Ising model on the triangular lattice, with J₁, J₂ and Y

The infinite triangular lattice consists of the integer points (x, y), with metric R² = x² + xy + y². Each site has a spin σ = ±1, and H = Σ J σᵢσⱼ + Σ Y σᵢσⱼσₖσₗ, counting each pair once, with couplings labelled by symmetry class. Y acts on every image of the centred triangle (1,−1), (−1,0), (0,0), (0,1) (2 per site).

class | R² | example | pairs per site
1 | 1 | (0,0) to (1,0) | 3
2 | 3 | (0,0) to (1,1) | 3

Bound the ground-state energy per site, E₀, for (J₁, J₂, Y) = (4, 1, 2), (4, 1, −1), (−3, 1, 1) and (2, −1, 1).

With spatial averages C = ⟨σᵢσⱼ⟩ and U = ⟨σᵢσⱼσₖσₗ⟩, the energy per site is E = 3J₁C₁ + 3J₂C₂ + 2YU. An inequality that holds in every state of a small cluster can be averaged over all the cluster's symmetry images. That makes it a linear constraint on these moments in any configuration, periodic or not. Below, a, b, c, … are the values on a cluster's sites, in order, and brackets give the classes of their pairs. Each step adds a constraint that the last optimum violates, and minimizes E again. The steps were picked from a wider search, with the final certificate known.

For (4, 1, 2), E = 12C₁ + 3C₂ + 4U. Term by term, E ≥ −19 at the moments (C₁, C₂, U) = (−1, −1, −1).
On the equilateral triangle a (0,0), b (1,0), c (0,1) [all pairs in class 1], ⟨(a+b+c)²⟩ = 3 + 6C₁ ≥ 1, as the sum is odd, so L₁ = 1 + 3C₁ ≥ 0. It was −2 at the last optimum; now linear programming gives E ≥ −11 at (−1/3, −1, −1).
On the equilateral triangle a (2,0), b (0,1), c (1,2) [all pairs in class 2], (a+b+c)² ≥ 1 gives L₂ = 1 + 3C₂ ≥ 0. It was −2; now E ≥ −9 at (−1/3, −1/3, −1).
On the centred triangle a (1,−1), b (−1,0), c (0,0), d (0,1) [ac, bc, cd in class 1; ab, ad, bd in 2; abcd in U], ⟨(1−a)(1−b)(1−c)(1−d) + (1+a)(1+b)(1+c)(1+d)⟩ = 2 + 6C₁ + 6C₂ + 2U, so L₃ = 1 + 3C₁ + 3C₂ + U ≥ 0. It was −2; now E ≥ −7 at (−1/3, 1/3, −1).
The certificate is E + 7 = 3L₁ + L₃ + 3(1 + U), in which no term is negative. From above, a search of periodic cells suggests σ = −1 only where x − y ≡ 0, 1 mod 4 (4-site cell). Per cell 8 of 12 and 4 of 12 pairs are antiparallel, which matches the optimum, so E₀ = −7.
Relative to the ordering energy (a uniformly random configuration’s energy minus this one’s), 7, the gap went 171%, 57%, 29%, 0, and dropping one constraint reopens it to 86% (L₁) or 29% (L₃). For general couplings the multipliers are J₁ − J₂ on L₁, J₂ on L₃ and 2Y − J₂ on (1 + U). Varying Y alone, the proof holds for Y ≥ 1/2. Below 1/2 the structure is beaten by σ = −1 only where y ≡ 0 mod 2 (2-site cell), with moments (−1/3, −1/3, 1).

For (4, 1, −1), E = 12C₁ + 3C₂ − 2U. With L₁ to L₃, E ≥ −7 at (−1/3, −1/3, 1).
The certificate is E + 7 = 4L₁ + L₂ + 2(1 − U). Take σ = −1 only where y ≡ 0 mod 2 (2-site cell). Per cell 4 of 6 and 4 of 6 pairs are antiparallel, which matches the optimum, so E₀ = −7.
Relative to the ordering energy, 7, dropping one constraint reopens the gap to 86% (L₁). Dropping just L₂ costs nothing. The simpler choice of σ = +1 everywhere has moments (1, 1, 1), so the certificate's nonzero terms are L₁ = 4 and L₂ = 4, and it lies 4·4 + 4 = 20 above the lower bound.

For (−3, 1, 1), E = −9C₁ + 3C₂ + 2U. With L₁ to L₃, E ≥ −12 at (1, −1/3, −1).
On (0,0), (1,0), (1,1) [ab, bc in 1; ac in 2], (a−b+c)² ≥ 1 gives L₄ = 1 − 2C₁ + C₂ ≥ 0. It was −4/3; now E ≥ −8 at (1, 1, −1).
On the centred triangle a (1,−1), b (−1,0), c (0,0), d (0,1), add these lines, whose means follow the arrows:
  −(ac + bc + cd) → −3C₁
  −(ab + ad + bd) → −3C₂
  3abcd → 3U
Over 2⁴ states the least sum is −3, so L₅ = 1 − C₁ − C₂ + U ≥ 0. It was −2; now E ≥ −6 at (1/3, −1/3, −1).
The certificate is E + 6 = 4L₄ + L₅ + (1 + U). Take σ = −1 only where y ≡ 0, 1 mod 4 (4-site cell). Per cell 4 of 12 and 8 of 12 pairs are antiparallel, which matches the optimum, so E₀ = −6.
Relative to the ordering energy, 6, the gap went 100%, 33%, 0, and dropping one constraint reopens it to 78% (L₄) or 33% (L₅). As C₁ = 1/3 − (1/3)L₄ − (1/3)L₅ + (1/3)(1 + U), any configuration within ε of E₀ has 1/3 − (1/3)ε ≤ C₁ ≤ 1/3 + (1/3)ε.

For (2, −1, 1), E = 6C₁ − 3C₂ + 2U. With L₁ to L₅, E ≥ −17/3 at (−1/3, 1, −1/3).
The certificate is E + 17/3 = (8/3)L₁ + 2L₅ + (1 − C₂). Take σ = −1 only where x − y ≡ 0 mod 3 (3-site √3×√3 cell). Per cell 6 of 9 and 0 of 9 pairs are antiparallel, which matches the optimum, so E₀ = −17/3.
Relative to the ordering energy, 17/3, dropping one constraint reopens the gap to 94% (L₁) or 24% (L₅). For general couplings the multipliers are (3J₁ + 2Y)/3 on L₁, 2Y on L₅ and −3J₂ − 2Y on (1 − C₂). Varying Y alone, the proof holds for 0 ≤ Y ≤ 3/2. Above 3/2 the structure is beaten by σ = −1 only where x − y ≡ 0, 1 mod 4 (4-site cell), with moments (−1/3, 1/3, −1).

The searches whose results were kept took 0.7 s.